Which of these steps are valid? Checking proposed lower bounds for the ¹P° energy of Ru³⁸⁺

In Ru³⁸⁺, N = 6 electrons move around a fixed nucleus of charge Z = 44. In atomic units their nonrelativistic Hamiltonian is H = Σ h_i + Σ 1/r_ij, with h = −½∇² − Z/r and the second sum over the 15 pairs. We bound E, the lowest energy with total spin S = 0, orbital angular momentum L = 1 and odd parity, in the continuum and not just in a basis set. H conserves those and the z components of S and L, so we fix them all. States and levels of H always mean those of this sector. Working is shown rounded, but the final bounds have been verified in interval arithmetic from the exact integrals. Bounds on E are rounded outwards, and other bounds may be too. Some working uses unrounded values, so its last digits may not match, and a number printed as zero may only be small.

Shells and pairs
The levels of h are −Z²/2n², which is −968 for the K shell (1s) and −242 for the L shell (2s and 2p). Call everything orthogonal to them external, or X. There h ≥ −Z²/18 = −107.6. The lowest occupation of the shells is K²L⁴, with a one-electron energy of −(3/2)Z² = −2904. Its only ¹P° term comes from the configuration 1s² 2s 2p³. Call it Φ. Here are the hydrogenic pair states, with the mean number of pairs that Φ has in each.
pair | number | ⟨r₁₂⟩ | ⟨1/r₁₂⟩
1s² ¹S | 1 | 0.04972 | 27.50
1s2s ¹S | 1/2 | 0.1402 | 10.20
1s2s ³S | 3/2 | 0.1423 | 8.269
1s2p ¹P° | 3/2 | 0.1161 | 11.43
1s2p ³P° | 9/2 | 0.1223 | 9.932
2s² ¹S | 0 | 0.1924 | 6.617
2s2p ¹P° | 3/2 | 0.1529 | 8.422
2s2p ³P° | 3/2 | 0.2024 | 5.844
2p² ¹S | 2/3 | 0.1553 | 9.539
2p² ³P | 3/2 | 0.1641 | 7.219
2p² ¹D | 5/6 | 0.1605 | 8.147
The pairs 2s² ¹S and 2p² ¹S have the same symmetry. The element between them is 0.04290 for r₁₂.

The upper bound
Summed over the pairs, the repulsion is 27.50 + (1/2)·10.20 + (3/2)·8.269 + (3/2)·11.43 + (9/2)·9.932 + (3/2)·8.422 + (3/2)·5.844 + (2/3)·9.539 + (3/2)·7.219 + (5/6)·8.147 = 152.2, so the hydrogenic state has the energy −2751.8. With Z − q in place of Z in its orbitals, it has −(3/2)(Z² − q²) + 3.460(Z − q). That is least at q = 1.15, and gives E ≤ −2753.7. Hydrogenic orbitals with the separate charges 43.6 for 1s, 42.3 for 2s and 41.4 for 2p, made orthogonal in order of n, give E ≤ −2755.1.

A valid lower bound to start from
Bazley's inequality says that 1/r₁₂ ≥ Π(Π r₁₂ Π)⁻¹Π for any projector Π on pair states. For each pair we may choose Π according to where the other electrons are, since that commutes with everything that acts on the pair. Take Π to project on the KK, KL or LL pair states, whichever makes the number of K electrons 2. The resulting Hamiltonian conserves the occupation of the shells. With two K electrons, each pair within the K and L shells keeps a repulsion of 1/⟨r₁₂⟩. The exception is 2s² ¹S with 2p² ¹S, whose 2 × 2 matrix has to be inverted. That gives them 5.539 and 6.863, with −1.530 between them. All other pairs keep nothing.

Φ keeps a repulsion of 20.11 + (1/2)·7.131 + (3/2)·7.027 + (3/2)·8.613 + (9/2)·8.176 + (3/2)·6.541 + (3/2)·4.940 + (2/3)·6.863 + (3/2)·6.095 + (5/6)·6.229 = 120.1, which gives an energy of −2783.9. Each other occupation that occurs in the sector has a floor under its energy.
occupation | one-electron energy ≥ | lowest term | repulsion kept | floor
K²L³X | −2769.6 | 1s² 2s² 2p with 1s² 2p³ ²P° | 80.9 | −2688.6
K²L²X² | −2635.1 | 1s² 2s² with 1s² 2p² ¹S | 53.5 | −2581.6
Of the remaining occupations that symmetry doesn't rule out, K²LX³ has the lowest floor, −2466.4.
So −2784.0 ≤ E ≤ −2755.1. Here, as exercises, are some proposals for other steps that a proof might take. We set them knowing the answers, and any of them may be wrong on purpose. An operator inequality has to hold in every state, so one test function can refute it, but only an argument can confirm it.

Proposal 1
For the pair state ψ = 1s2p ³P°, use 1/r₁₂ ≥ w|ψ⟩⟨ψ| with w = ⟨1/r₁₂⟩⟨r₁₂⟩²/⟨r₁₂²⟩.
Check: Here w = 9.932·0.1223²/0.01762 = 8.43. The sharpest test is the function f = r₁₂ψ, for which the left side is ⟨f|1/r₁₂|f⟩ = ⟨r₁₂⟩ = 0.122 and the right side is w⟨r₁₂⟩² = 0.126. So the step is false. The most that ψ can keep this way is 1/0.1223 = 8.18.

Proposal 2
Use Onsager's inequality, Σ 1/r_ij ≥ Σ (w∗σ)(r_i) − ½∫σ(w∗σ) − Nw(0)/2 for any charge σ, with w(r) = 1/r for r > 0.03, and (2 − r/0.03)/0.03 within.
Check: This w is at most 1/r. The argument also needs the w-energy of the electrons minus σ to be nonnegative, so the Fourier transform of w must be nonnegative. This w is the energy of two charged spheres of radius 0.015, with the transform (4π/k²)(sin u/u)², where u = 0.015k. So the step is valid. Its last term costs 6·66.7/2 = 200, where the whole repulsion of Φ is 152.

Proposal 3
Keep part of the repulsion in all the other pair states too. With ψ = 2p² ¹S, V = 1/r₁₂ and Q = 1 − |ψ⟩⟨ψ|, use V ≥ 5.2|ψ⟩⟨ψ| + 0.2QVQ.
Check: Bazley's loss Δ = 9.539 − 1/0.1553 = 3.10 is a Schur complement: it is what the coupling QVψ costs when all of QVQ is there to resist it. With only 0.8 of QVQ left, the cost is Δ/0.8 = 3.87, and it is reached by f = [1 + c(r₁₂ − ⟨r₁₂⟩)]ψ with c = 1/(0.8⟨r₁₂⟩) = 8.05. So ψ can keep up to 5.666, and the step is valid.

Proposal 4
Suppose that an outer electron feels the screening potential 2.5/(r + 0.017). Make its levels exactly solvable, with 2.5/(r + 0.017) ≥ 1.5/r − 0.015/r².
Check: Multiplied by r²(r + 0.017), this says that 1.00r² − 0.0105r + 0.000255 ≥ 0. That needs 0.0105 to be at most 2√(1.00·0.000255) = 0.0319. So the step is valid. The last term lowers (l + ½)² by 0.03, to 2.22 for l = 1. So the 2p level is at least −(44 − 1.5)²/2(0.5 + √2.22)², or −229.

Proposal 5
Turn a pair term into a one-electron term. If there are n L electrons, the number of pairs among them is at least 3.5n − 7.5.
Check: There are n(n − 1)/2 pairs. In Φ that is 6, against 6.5. Completing the square for any real n would need the constant 4²/2 = 8. But n is a whole number, and 3.5n − n(n − 1)/2 is then at most 8, which it reaches at n = 4. So the step is false.

Proposal 6
Give both ψ = 1s2s ³S and the excited pair ψ′ = 1s3s ³S some repulsion, with 1/r₁₂ ≥ 5.47|ψ⟩⟨ψ| + 2.8|ψ′⟩⟨ψ′|.
Check: The mean distances are 0.1423 and 0.3094, whose inverses are 7.03 and 3.23, so each term would be valid alone. But the two states have the same symmetry, and r₁₂ has an element of size 0.0404 between them. The sum is valid exactly if the 2 × 2 matrix of r₁₂ is at most diag(1/5.47, 1/2.8). The diagonal margins are 0.0405 and 0.0478, and their geometric mean, 0.0440, has to be at least that element. So the step is valid. The second coefficient could go up to 2.86.

Proposal 7
Let the pair state ψ = 2p² ³P keep more, at the price of an attraction in every other pair state: 1/r₁₂ ≥ 7.05|ψ⟩⟨ψ| − κ(1 − |ψ⟩⟨ψ|), with κ = 30.
Check: This gives up 7.219 − 7.05 = 0.169 in ψ. Test it on f = [1 + c(r₁₂ − ⟨r₁₂⟩)]ψ, which keeps the electrons further apart and has ⟨ψ|f⟩ = 1. With u = ⟨r₁₂⟩⟨1/r₁₂⟩ − 1 = 0.184, its repulsion is ⟨1/r₁₂⟩ − 2cu + c²u⟨r₁₂⟩, and its weight outside ψ is c² times the variance of r₁₂, which is 0.00408. At the worst c, 1.21, we find that ψ must give up at least 0.184²/(0.184·0.164 + 30·0.00408) = 0.223. So the step is false. For a sufficient condition, the Schur complement shows that it is enough to give up 1/(1/Δ + κ/σ²), where Δ = ⟨1/r₁₂⟩ − 1/⟨r₁₂⟩ = 1.12 and σ² = 12.4 is the variance of 1/r₁₂. That comes to 0.303, so the step becomes valid with 6.91 in place of 7.05.